Kambe's coupling scheme for a Heisenberg magnet on a graph of six sites and 15 bonds

Site i has spin sᵢ and spin vector Sᵢ (ħ = 1). Find the lowest eigenvalue E₀, and the fields h at which the magnetization jumps when −hΣᵢ Sᵢᶻ is added, for
  (a) H = S₁·S₂ + 6S₁·S₃ + 6S₁·S₄ + 2S₁·S₅ + 2S₁·S₆ + 6S₂·S₃ + 6S₂·S₄ + 2S₂·S₅ + 2S₂·S₆ + S₃·S₄ + 2S₃·S₅ + 2S₃·S₆ + 2S₄·S₅ + 2S₄·S₆ + 6S₅·S₆, with all spins 1
  (b) H = −S₁·S₂ + 6S₁·S₃ + 6S₁·S₄ + 2S₁·S₅ + 2S₁·S₆ + 6S₂·S₃ + 6S₂·S₄ + 2S₂·S₅ + 2S₂·S₆ − 2S₃·S₄ + 2S₃·S₅ + 2S₃·S₆ + 2S₄·S₅ + 2S₄·S₆ − S₅·S₆, with all spins 1
  (c) H = 6S₁·S₂ − S₁·S₃ − S₁·S₄ + 2S₁·S₅ + 2S₁·S₆ − S₂·S₃ − S₂·S₄ + 2S₂·S₅ + 2S₂·S₆ + 6S₃·S₄ + 2S₃·S₅ + 2S₃·S₆ + 2S₄·S₅ + 2S₄·S₆ − 2S₅·S₆, with all spins 1
  (d) H = S₁·S₂ + 5S₁·S₃ + 5S₁·S₄ + 2S₁·S₅ + 2S₁·S₆ + 5S₂·S₃ + 5S₂·S₄ + 2S₂·S₅ + 2S₂·S₆ + 4S₃·S₄ + 2S₃·S₅ + 2S₃·S₆ + 2S₄·S₅ + 2S₄·S₆ + S₅·S₆, with all spins 1/2

(a) Let A = S₁ + S₂, B = S₃ + S₄, C = A + B, D = S₅ + S₆, S = C + D. Then
  H = S₁·S₂ + S₃·S₄ + 6A·B + 6S₅·S₆ + 2C·D = −(5/2)A² − (5/2)B² + 2C² + 2D² + S² − 16.
These squares commute, a group of spin p has the square p(p + 1), and only the triangle rule ties their spins. For each spin of each group, keep the least sum of the terms within it, with the spins of its two parts that reach it:
  For A, spin 0 gives 0; 1 gives −5; 2 gives −15
  For B, spin 0 gives 0; 1 gives −5; 2 gives −15
  For C, spin 0 from (2, 2) gives −15 − 15 = −30; 1 from (2, 2) gives −15 − 15 + 4 = −26; 2 from (2, 2) gives −15 − 15 + 12 = −18; 3 from (2, 2) gives −15 − 15 + 24 = −6; 4 from (2, 2) gives −15 − 15 + 40 = 10
  For D, spin 0 gives 0; 1 gives 4; 2 gives 12
  For S, spin 0 from (0, 0) gives −30; 1 from (0, 1) gives −30 + 4 + 2 = −24; 2 from (1, 1) gives −26 + 4 + 6 = −16; 3 from (1, 2) gives −26 + 12 + 12 = −2; 4 from (2, 2) gives −18 + 12 + 20 = 14; 5 from (3, 2) gives −6 + 12 + 30 = 36; 6 from (4, 2) gives 10 + 12 + 42 = 64

So E₀ = −30 − 16 = −46, at total spin 0. Every square is at its own optimum. The slopes of the lower convex hull of the last line are the fields: the magnetization jumps to 1 at h = 6, to 2 at h = 8, to 3 at h = 14, to 4 at h = 16, to 5 at h = 22 and to 6 at h = 28.

(b) With the same groups,
  H = −S₁·S₂ − 2S₃·S₄ + 6A·B − S₅·S₆ + 2C·D = −(7/2)A² − 4B² + 2C² − (3/2)D² + S² + 8.
The least partial sums are
  For A, spin 0 gives 0; 1 gives −7; 2 gives −21
  For B, spin 0 gives 0; 1 gives −8; 2 gives −24
  For C, spin 0 from (2, 2) gives −21 − 24 = −45; 1 from (2, 2) gives −21 − 24 + 4 = −41; 2 from (2, 2) gives −21 − 24 + 12 = −33; 3 from (2, 2) gives −21 − 24 + 24 = −21; 4 from (2, 2) gives −21 − 24 + 40 = −5
  For D, spin 0 gives 0; 1 gives −3; 2 gives −9
  For S, spin 0 from (0, 0) gives −45; 1 from (1, 2) gives −41 − 9 + 2 = −48; 2 from (0, 2) gives −45 − 9 + 6 = −48; 3 from (1, 2) gives −41 − 9 + 12 = −38; 4 from (2, 2) gives −33 − 9 + 20 = −22; 5 from (3, 2) gives −21 − 9 + 30 = 0; 6 from (4, 2) gives −5 − 9 + 42 = 28

So E₀ = −48 + 8 = −40, at total spin 1 or 2. Minimizing each square separately would give −46, 15% too low. The magnetization jumps to 3 at h = 10, to 4 at h = 16, to 5 at h = 22 and to 6 at h = 28.

(c) With the same groups,
  H = 6S₁·S₂ + 6S₃·S₄ − A·B − 2S₅·S₆ + 2C·D = (7/2)A² + (7/2)B² − (3/2)C² − 2D² + S² − 20.
The least partial sums are
  For A, spin 0 gives 0; 1 gives 7; 2 gives 21
  For B, spin 0 gives 0; 1 gives 7; 2 gives 21
  For C, spin 0 from (0, 0) gives 0; 1 from (0, 1) gives 7 − 3 = 4; 2 from (1, 1) gives 7 + 7 − 9 = 5; 3 from (1, 2) gives 7 + 21 − 18 = 10; 4 from (2, 2) gives 21 + 21 − 30 = 12
  For D, spin 0 gives 0; 1 gives −4; 2 gives −12
  For S, spin 0 from (2, 2) gives 5 − 12 = −7; 1 from (1, 2) gives 4 − 12 + 2 = −6; 2 from (0, 2) gives −12 + 6 = −6; 3 from (1, 2) gives 4 − 12 + 12 = 4; 4 from (2, 2) gives 5 − 12 + 20 = 13; 5 from (3, 2) gives 10 − 12 + 30 = 28; 6 from (4, 2) gives 12 − 12 + 42 = 42

So E₀ = −7 − 20 = −27, at total spin 0. Minimizing each square separately would give −62, 130% too low. The magnetization jumps to 2 at h = 1/2, to 4 at h = 19/2 and to 6 at h = 29/2.

(d) With the same groups,
  H = S₁·S₂ + 4S₃·S₄ + 5A·B + S₅·S₆ + 2C·D = −2A² − (1/2)B² + (3/2)C² − (1/2)D² + S² − 9/2.
The least partial sums are
  For A, spin 0 gives 0; 1 gives −4
  For B, spin 0 gives 0; 1 gives −1
  For C, spin 0 from (1, 1) gives −4 − 1 = −5; 1 from (1, 1) gives −4 − 1 + 3 = −2; 2 from (1, 1) gives −4 − 1 + 9 = 4
  For D, spin 0 gives 0; 1 gives −1
  For S, spin 0 from (0, 0) gives −5; 1 from (0, 1) gives −5 − 1 + 2 = −4; 2 from (1, 1) gives −2 − 1 + 6 = 3; 3 from (2, 1) gives 4 − 1 + 12 = 15

So E₀ = −5 − 9/2 = −19/2, at total spin 0. Minimizing each square separately would give −21/2, 11% too low. The magnetization jumps to 1 at h = 1, to 2 at h = 7 and to 3 at h = 12.